Closed-form bounds for a C₂₂H₁₆ hydrocarbon with four hexagons in the Hubbard model

The molecule is C₂₂H₁₆, with the SMILES C=Cc1cccc2cc3ccc4c(C=C)cccc4c3cc12. Its 22 carbons, numbered in that order, have one π orbital each, and the 25 bonds are 1–2–…–15, 16–17–…–22, 3–22, 7–22, 9–20, 12–19 and 13–16. The Hamiltonian is H = −t Σ hᵢⱼ + U Σ nᵢ↑nᵢ↓, where hᵢⱼ = Σσ (c†ᵢσ cⱼσ + h.c.) hops along a bond. Here t = 1 and U = 6, so energies are in units of t.

We bracket E₀, the lowest energy of this finite lattice model with 22 π electrons, from the bond graph and its spectrum. Working figures are rounded, while bounds come from interval arithmetic.

Bounds are rounded outwards (lower ones down, upper ones up), and working figures to the nearest. Gaps and percentages come from the printed bounds, and a percentage after “at least” is rounded down.

The graph is bipartite, with the 11 atoms 1, 3, 5, 7, 9, 11, 13, 15, 17, 19 and 21 on one sublattice and 11 on the other, so by Lieb's theorem the ground state has spin 0. Its adjacency matrix A has no zero eigenvalues, and the eigenvalues are ±x, where y = x² solves y¹¹ − 25y¹⁰ + 264y⁹ − … − 49 = 0. So x = 2.5155, 2.2715, 1.8946, 1.5759, 1.4723, 1.3386, 1.1571, 1, 0.8254, 0.5499 and 0.3964. Dropping the repulsion gives E₀ ≥ −2Σx ≥ −29.995.

Langer and Mattis's bound splits H − 33 by spin, into two copies of Tσ + 1.5Σsᵢ(nᵢσ − ½), where Tσ is one spin's hopping and sᵢ = 2nᵢ,−σ − 1 = ±1 is conserved. With s the diagonal matrix of those signs, each is at least −½tr√(A² + 2.25 − 1.5(As + sA)). Changing sign on one sublattice reverses only the last term, so by concavity it can be dropped:
E₀ ≥ 33 − tr√(A² + 2.25) ≈ 33 − 2(2.9288 + 2.7221 + 2.4165 + 2.1757 + 2.1018 + 2.0104 + 1.8944 + 1.8028 + 1.7121 + 1.5976 + 1.5515) = −12.8274, and the certified bound is E₀ ≥ −12.828.

Counting closed walks avoids the eigenvalues. From tr A² = 50, Jensen's inequality gives E₀ ≥ 33 − 22√(25/11 + 2.25) ≥ −13.787. The graph has 25 bonds, 36 two-bond paths, 53 three-bond paths, eight three-armed stars and four 6-cycles, so tr A⁴ = 2×25 + 4×36 = 194 and tr A⁶ = 2×25 + 12×36 + 6×53 + 12×8 + 12×4 = 944. The Gauss rule with these moments of y = x² has nodes at the roots of 442y² − 2767y + 2391, 1.0353 and 5.2248, with weights 15.5022 and 6.4978. It can only overestimate √(y + 2.25), whose fourth derivative is negative, so E₀ ≥ −12.864, which recovers 96% of the 0.959 that Jensen lost.

For upper bounds, let the two spins fill the negative levels of −A with opposite staggered potentials ±Δ. At Δ = 2.6, with ω = √(x² + Δ²), each eigenvalue ±x contributes −x²/ω to the hopping energy and Δ/ω to the total staggered moment.

x | eigenvalues | ω | x²/ω | Δ/ω
2.5155 | 2 | 3.6177 | 1.7491 | 0.7187
2.2715 | 2 | 3.4525 | 1.4945 | 0.7531
1.8946 | 2 | 3.2171 | 1.1158 | 0.8082
1.5759 | 2 | 3.0403 | 0.8168 | 0.8552
1.4723 | 2 | 2.9879 | 0.7255 | 0.8702
1.3386 | 2 | 2.9244 | 0.6127 | 0.8891
1.1571 | 2 | 2.8459 | 0.4705 | 0.9136
1.0000 | 2 | 2.7857 | 0.3590 | 0.9333
0.8254 | 2 | 2.7279 | 0.2497 | 0.9531
0.5499 | 2 | 2.6575 | 0.1138 | 0.9784
0.3964 | 2 | 2.6300 | 0.0597 | 0.9886

The hopping energy is −15.5342, and the moment per atom is m = 0.87832. Each atom's double occupancy is (1 − mᵢ²)/4, and uneven moments only lower the total, so this spin-density wave's repulsion is at most 33(1 − m²) ≈ 7.5423, and E₀ ≤ −7.991. A self-consistent unrestricted determinant reaches −8.019, with |n↑ − n↓| = 0.94 (1, 15), 0.89 (2, 4, 5, 6, 8, 10, 11, 14, 16, 17, 18, 21) and 0.84 (3, 7, 9, 12, 13, 19, 20, 22) on the atoms in brackets.

A product of singlets puts the six-electron ground state on the hexagons {3, 4, 5, 6, 7, 22} and {12, 13, 16, 17, 18, 19} (at most −2.6485 each) and the two-electron one on 1–2, 8–9, 10–11, 14–15 and 20–21 (3 − √13 = −0.6056 each). The other eight bonds average to zero, so E₀ ≤ −8.324.

With the product of singlets, −12.828 ≤ E₀ ≤ −8.324, a gap of 54% of that state's binding energy from separate atoms. A matrix-product state of bond dimension 200 reaches −10.225, so at least 42% of that gap is on the upper side. Redoing the closed-form constructions at other U, with Δ retuned (to 0, the free determinant, for U ≤ 2), gives:

U | E₀ ≥ | ≤ spin-density wave | ≤ product of singlets | gap to the best of these
0.5 | −27.413 | −27.244 | −23.378 | 0.62%
1 | −25.150 | −24.494 | −21.009 | 2.7%
2 | −21.425 | −18.994 | −16.999 | 13%
4 | −16.211 | −11.452 | −11.479 | 41%
8 | −10.510 | −6.100 | −6.456 | 63%
16 | −5.919 | −3.105 | −3.351 | 77%